Free energy of the lattice gas on the four-dimensional hypercubic lattice with two types of bond

The infinite four-dimensional hypercubic lattice has a site at each integer (x,y,z,w). Sites that differ by (1,0,0,0) or (0,1,0,0) share a bond of type 1, and those that differ by (0,0,1,0) or (0,0,0,1) share a bond of type 2. Each site holds n = 0 or 1 particles. The Boltzmann weight has a factor (3/2)^(nᵢnⱼ) for each bond of type 1, (1/3)^(nᵢnⱼ) for each bond of type 2 and (1/2)^nᵢ for each site. Z sums these weights on a box of N sites with free boundaries. Bound p = lim (ln Z)/N, which is −βf per site.

Bounds are rounded outwards (lower ones down, upper ones up). Gaps and percentages come from the printed numbers.

Label sublattices by z + w mod 2, and give the states 0, 1 independent probabilities (2/3, 1/3) on sublattice 0; (7/8, 1/8) on sublattice 1. By Gibbs–Bogoliubov, p is at least any state's entropy plus its mean log weight, here 0.50664 + 0.12674 ln(3/2) + (1/12) ln(1/3) + (11/48) ln(1/2), so p ≥ 0.3076.

Order the sites by w, then z, then y, then x, and write the weight as a product of one factor W per site, which depends on that site and on a few earlier ones, its shield. Summing over the last site turns its W into a number R(shield), and so on backwards, so each site multiplies Z by between min R and max R. Moving a positive factor from some sites in one W to their translates in another leaves p unchanged, and can make R more even. Site 0 is the origin, and its shield is the first k of 1, 2, … = (−1,0,0,0), (0,−1,0,0), (0,0,−1,0), (0,0,0,−1), (0,0,1,−1), (0,1,−1,0), (1,0,−1,0), (0,1,0,−1), (1,0,0,−1), (1,−1,0,0), (0,0,2,−1), (0,1,1,−1), (1,0,1,−1), (−1,0,1,−1).

With nothing moved, only the sites that interact with site 0 matter.
W = (3/2)^(n₀n₁ + n₀n₂) · (1/3)^(n₀n₃ + n₀n₄) · (1/2)^n₀, so R(0000) = 3/2, R(0001) = R(0010) = 7/6, R(0011) = 1 + 1/18 = 19/18, R(0100) = R(1000) = 7/4, R(0111) = R(1011) = 13/12, R(1100) = 1 + 9/8 = 17/8, R(1101) = R(1110) = 11/8, R(1111) = 9/8, and otherwise R = 5/4.
Hence 19/18 ≤ e^p ≤ 17/8, and 0.054 ≤ p ≤ 0.754.

At k = 4, move factors from 1 to 0; 2 to 0; 3 to 0 and 4 to 0.
W = (3/2)^(n₀n₁ + n₀n₂) · (1/3)^(n₀n₃ + n₀n₄) · (1/2)^n₀ · (15/14)^(2n₀ − n₁ − n₂) · (13/16)^(2n₀ − n₃ − n₄), so R(0000) = 1.379, R(0001) = R(0010) = 1.386, R(0011) = 1.579, R(0100) = R(1000) = 1.464, R(0111) = R(1011) = 1.503, R(1100) = 0.871 + 0.743 = 1.614, R(1101) = R(1110) = 1.377, R(1111) = 1.445, and otherwise R = 1.366.
Hence, rounding outwards, 1.366 ≤ e^p ≤ 1.614, and 0.311 ≤ p ≤ 0.479.

Next, arbitrary moved factors are optimized for each side separately, the lower one by a local search. The upper bound is then the Markov entropy decomposition, which replaces the entropy per site by that of a site given its shield. Gaps are relative to Δ = p, the gain over uniformly random states, which is 0.350 at the midpoint of the best bounds.
k | shield states | p ≥ | p ≤ | gap/Δ | time
4 | 16 | 0.317 | 0.405 | 25% | 0.09 s
5 | 32 | 0.319 | 0.383 | 18% | 0.1 s
6 | 64 | 0.319 | 0.380 | 17% | 0.1 s
7 | 128 | 0.322 | 0.379 | 16% | 0.2 s
8 | 256 | 0.328 | 0.375 | 13% | 0.3 s
10 | 1,024 | 0.338 | 0.363 | 7.1% | 0.8 s
12 | 4,096 | 0.340 | 0.362 | 6.3% | 5 s
14 | 16,384 | 0.341 | 0.359 | 5.1% | 24 s

Adding (0,0,1,−1) at k = 5 divides the gap by 1.4, while adding (0,1,−1,0) at k = 6 removes 4.7% of it. The Bethe approximation, 0.3463, is not excluded by the bounds. At k = 8, the upper bound is 0.754 with nothing moved, 0.405 with one-site factors, 0.377 with pairs and 0.375 with triples, as with all factors.

The local distribution that attains the k = 14 upper bound has, uncertified, ⟨nᵢnⱼ⟩ = 0.112 on type 1, ⟨nᵢnⱼ⟩ = 0.025 on type 2 and ⟨nᵢ⟩ = 0.267, against 0.063, 0.042 and 0.229 in the product state. With the weight (1/2)^(nᵢ) changed to w^(nᵢ), the bounds on p are these.
w | product state ≥ | k = 8 ≥ | k = 8 ≤
1/5 | 0.153 | 0.163 | 0.178
1/3 | 0.228 | 0.244 | 0.274
2/5 | 0.262 | 0.280 | 0.316
1/2 | 0.307 | 0.328 | 0.375
3/5 | 0.354 | 0.372 | 0.428
2/3 | 0.385 | 0.400 | 0.461
4/5 | 0.445 | 0.450 | 0.522